Ising model on the lattice of A15 chains, with J₁, J₂, J₃ and Y

The infinite lattice of A15 chains has sites (0,2,−1), (2,−1,0), (2,1,0), (0,2,1), (−1,0,2), (1,0,2), repeated with periods (4,0,0), (0,4,0) and (0,0,4), with metric R² = x² + y² + z². Each site has a spin σ = ±1, and H = Σ J σᵢσⱼ + Σ Y σᵢσⱼσₖσₗ, counting each pair once, with couplings labelled by symmetry class. Y acts on every image of the tetrahedron (2,−1,0), (2,1,0), (1,0,2), (3,0,2) (1 per site).

class | R² | example | pairs per site
1 | 4 | (2,−1,0) to (2,1,0) | 1
2 | 6 | (2,1,0) to (0,2,1) | 4
3 | 14 | (−2,1,0) to (1,0,2) | 8

Bound the ground-state energy per site, E₀, for (J₁, J₂, J₃, Y) = (3, 1, −1, 1), (3, 1, 2, −1) and (3, 1, 1, 1).

With spatial averages C = ⟨σᵢσⱼ⟩ and U = ⟨σᵢσⱼσₖσₗ⟩, the energy per site is E = J₁C₁ + 4J₂C₂ + 8J₃C₃ + YU. An inequality that holds in every state of a small cluster can be averaged over all the cluster's symmetry images. That makes it a linear constraint on these moments in any configuration, periodic or not. Below, a, b, c, … are the values on a cluster's sites, in order, and brackets give the classes of their pairs. Each step adds a constraint that the last optimum violates, and minimizes E again. The steps were picked from a wider search, with the final certificate known.

For (3, 1, −1, 1), E = 3C₁ + 4C₂ − 8C₃ + U. Term by term, E ≥ −16 at the moments (C₁, C₂, C₃, U) = (−1, −1, 1, −1).
On the triangle a (−2,−1,0), b (0,2,1), c (1,0,2) [bc in class 2; ab, ac in 3], ⟨(b+c−a)²⟩ = 3 + 2C₂ − 4C₃ ≥ 1, as the sum is odd, so L₁ = 1 + C₂ − 2C₃ ≥ 0. It was −2 at the last optimum; now linear programming gives E ≥ −8 at (−1, −1, 0, −1).
On the equilateral triangle a (2,1,0), b (0,2,1), c (1,0,2) [all pairs in class 2], (a+b+c)² ≥ 1 gives L₂ = 1 + 3C₂ ≥ 0. It was −2, but (−1, −1/3, 1/3, −1) still reaches −8.
On (2,−1,0), (2,1,0), (−1,0,2) [ab in 1; ac, bc in 3], (a+b−c)² ≥ 1 gives L₃ = 1 + C₁ − 2C₃ ≥ 0. It was −2/3; now E ≥ −6 at (−1/3, −1/3, 1/3, −1).
On the tetrahedron a (2,−1,0), b (2,1,0), c (1,0,2), d (3,0,2) [ab, cd in 1; ac, ad, bc, bd in 2; abcd in U], ⟨(1−a)(1−b)(1−c)(1−d) + (1+a)(1+b)(1+c)(1+d)⟩ = 2 + 4C₁ + 8C₂ + 2U, so L₄ = 1 + 2C₁ + 4C₂ + U ≥ 0. It was −2; now E ≥ −5 at (0, 0, 1/2, −1).
The certificate is E + 5 = 2L₁ + 2L₃ + (1/2)L₄ + (1/2)(1 + U), in which no term is negative. From above, a search of periodic cells suggests σ = −1 only at (1,0,−2), (−2,−1,0), (2,5,0), (0,2,1), (3,0,2), (0,−2,3), with periods (4,4,4), (4,−4,4), (−4,4,4) (24-site cell). Per cell 12 of 24, 48 of 96 and 48 of 192 pairs are antiparallel, which matches the optimum, so E₀ = −5.
Relative to the ordering energy (a uniformly random configuration’s energy minus this one’s), 5, the gap went 220%, 60%, 60%, 20%, 0, and dropping one constraint reopens it to 47% (L₁), 60% (L₃) or 20% (L₄). For general couplings the multipliers are (4J₂ − 2J₁ − 8J₃)/3 on L₁, (2J₁ − 4J₂ − 4J₃)/3 on L₃, (J₁ + 4J₂ + 4J₃)/6 on L₄ and (6Y − J₁ − 4J₂ − 4J₃)/6 on (1 + U). Varying J₃ alone, the proof holds for −7/4 ≤ J₃ ≤ −1/4. Above −1/4 the structure is beaten by σ = −1 only where x − y + z ≡ 3 mod 4 (6-site cell), with moments (−1, 0, 0, 1).

For (3, 1, 2, −1), E = 3C₁ + 4C₂ + 16C₃ − U. With L₁ to L₄, E ≥ −20 at (−1, 0, −1, 1).
On (0,2,−1), (−2,−1,0), (1,0,2) [all pairs in class 3], (a+b+c)² ≥ 1 gives L₅ = 1 + 3C₃ ≥ 0. It was −2; now E ≥ −28/3 at (−1, 0, −1/3, 1).
On the sites of L₃, (a+b+c)² ≥ 1 gives L₆ = 1 + C₁ + 2C₃ ≥ 0. It was −2/3; now E ≥ −26/3 at (−1/3, −1/3, −1/3, 1).
On a (0,2,−1), b (2,−1,0), c (2,1,0), d (0,2,1), e (−1,0,2) [ad, bc in 1; ac, cd, de in 2; ab, ae, bd, be, ce in 3], ⟨(a+b+c+d+e)²⟩ = 5 + 4C₁ + 6C₂ + 10C₃ ≥ 1, so L₇ = 2 + 2C₁ + 3C₂ + 5C₃ ≥ 0. It was −4/3; now E ≥ −62/9 at (−1/3, 1/9, −1/3, 1).
On a (0,2,−1), b (2,−1,0), c (2,1,0), d (2,3,0), e (0,2,1), f (−1,0,2), g (1,0,2), k (3,0,2), l (0,2,3), add these lines, whose means follow the arrows:
  ae + bc + cd + el + fg + gk → 6C₁
  ac + ad + bg + bk + ce + cg + ck + de + ef + eg + fl + gl → 12C₂
  2(ab + af + ag + be + bf + cf + cl + dg + dk + dl + ek + kl) → 24C₃
  −(acde + bcgk + efgl) → −3U
Over 2⁹ states the least sum is −9, so L₈ = 3 + 2C₁ + 4C₂ + 8C₃ − U ≥ 0. It was −8/9; now E ≥ −6 at (−1/3, 1/9, −1/3, 1/9).
The certificate is E + 6 = 2L₅ + L₆ + L₈. Take σ = −1 only where 2x + 3y + z ≡ 0, 5, 7 mod 8 (12-site cell). Per cell 8 of 12, 16 of 48 and 64 of 96 pairs are antiparallel, and the moments are (−1/3, 1/3, −1/3, 1), so E₀ = −6.
Relative to the ordering energy, 6, the gap went 233%, 56%, 44%, 15%, 0, and dropping one constraint reopens it to 67% (L₅), 11% (L₆) or 15% (L₈). The simpler choice of σ = −1 only where x ≡ 0, 1 mod 4 (6-site cell) has moments (1/3, −1/3, −1/3, −1/3), so the certificate's nonzero term is L₆ = 2/3, and it lies 2/3 above the lower bound.

For (3, 1, 1, 1), E = 3C₁ + 4C₂ + 8C₃ + U. With L₁ to L₈, E ≥ −4 at (−1/3, 1/9, −1/3, −7/9).
On a (−1,0,−2), b (1,0,−2), c (0,2,−1), d (−2,−1,0), e (2,−1,0), f (−2,1,0), g (2,1,0), k (0,−2,1), l (0,2,1), m (−1,0,2), o (1,0,2), add:
  3(ab + mo) + 2(cl + df + eg) → 12C₁
  ac + ad + af + bc + be + bg + cf + cg + dm + eo + fl + fm + gl + go + lm + lo → 16C₂
  3(al + bl + cm + co) + 2(ae + ag + bd + bf + cd + ce + dl + do + el + em) + ak + bk + fk + fo + gk + gm → 38C₃
Over 2¹¹ states the least sum is −14, so L₉ = 7 + 6C₁ + 8C₂ + 19C₃ ≥ 0. It was −4/9, but (−1/3, 1/6, −1/3, −1) still reaches −4.
On the sites of L₄, ⟨(1−a)(1−b)(1+c)(1+d) + (1+a)(1+b)(1−c)(1−d)⟩ = 2 + 4C₁ − 8C₂ + 2U, so L₁₀ = 1 + 2C₁ − 4C₂ + U ≥ 0. It was −4/3; now E ≥ −34/9 at (−1/9, 0, −1/3, −7/9).
On the sites of L₈, add:
  ae + bc + cd + el + fg + gk → 6C₁
  ac + bg + ce + cg + ck + de + ef + eg + gl → 9C₂
  ab + af + ag + be + bf + cf + cl + dg + dk + dl + ek + kl → 12C₃
  acde + bcgk + efgl → 3U
Over 2⁹ states the least sum is −6, so L₁₁ = 2 + 2C₁ + 3C₂ + 4C₃ + U ≥ 0. It was −1/3; now E ≥ −218/63 at (−11/63, 1/21, −1/3, −29/63).
The certificate is E + 218/63 = (43/126)L₅ + (1/6)L₉ + (1/21)L₁₀ + (20/21)L₁₁. Take σ = −1 only where x ≡ 0, 1 mod 4 (6-site cell). Per cell 2 of 6, 16 of 24 and 32 of 48 pairs are antiparallel, and the moments are (1/3, −1/3, −1/3, −1/3), so −218/63 ≤ E₀ ≤ −10/3. The gap, (1/21)·(8/3) = 8/63, comes from L₁₀ = 8/3. The search did not close it.
Relative to the ordering energy, 10/3, the gap went 20%, 20%, 13%, 3.8%, and dropping one constraint widens it to 10% (L₅), 5.7% (L₉), 5.0% (L₁₀) or 13% (L₁₁).

The searches whose results were kept took 0.4 s, with candidate clusters and inequalities already listed.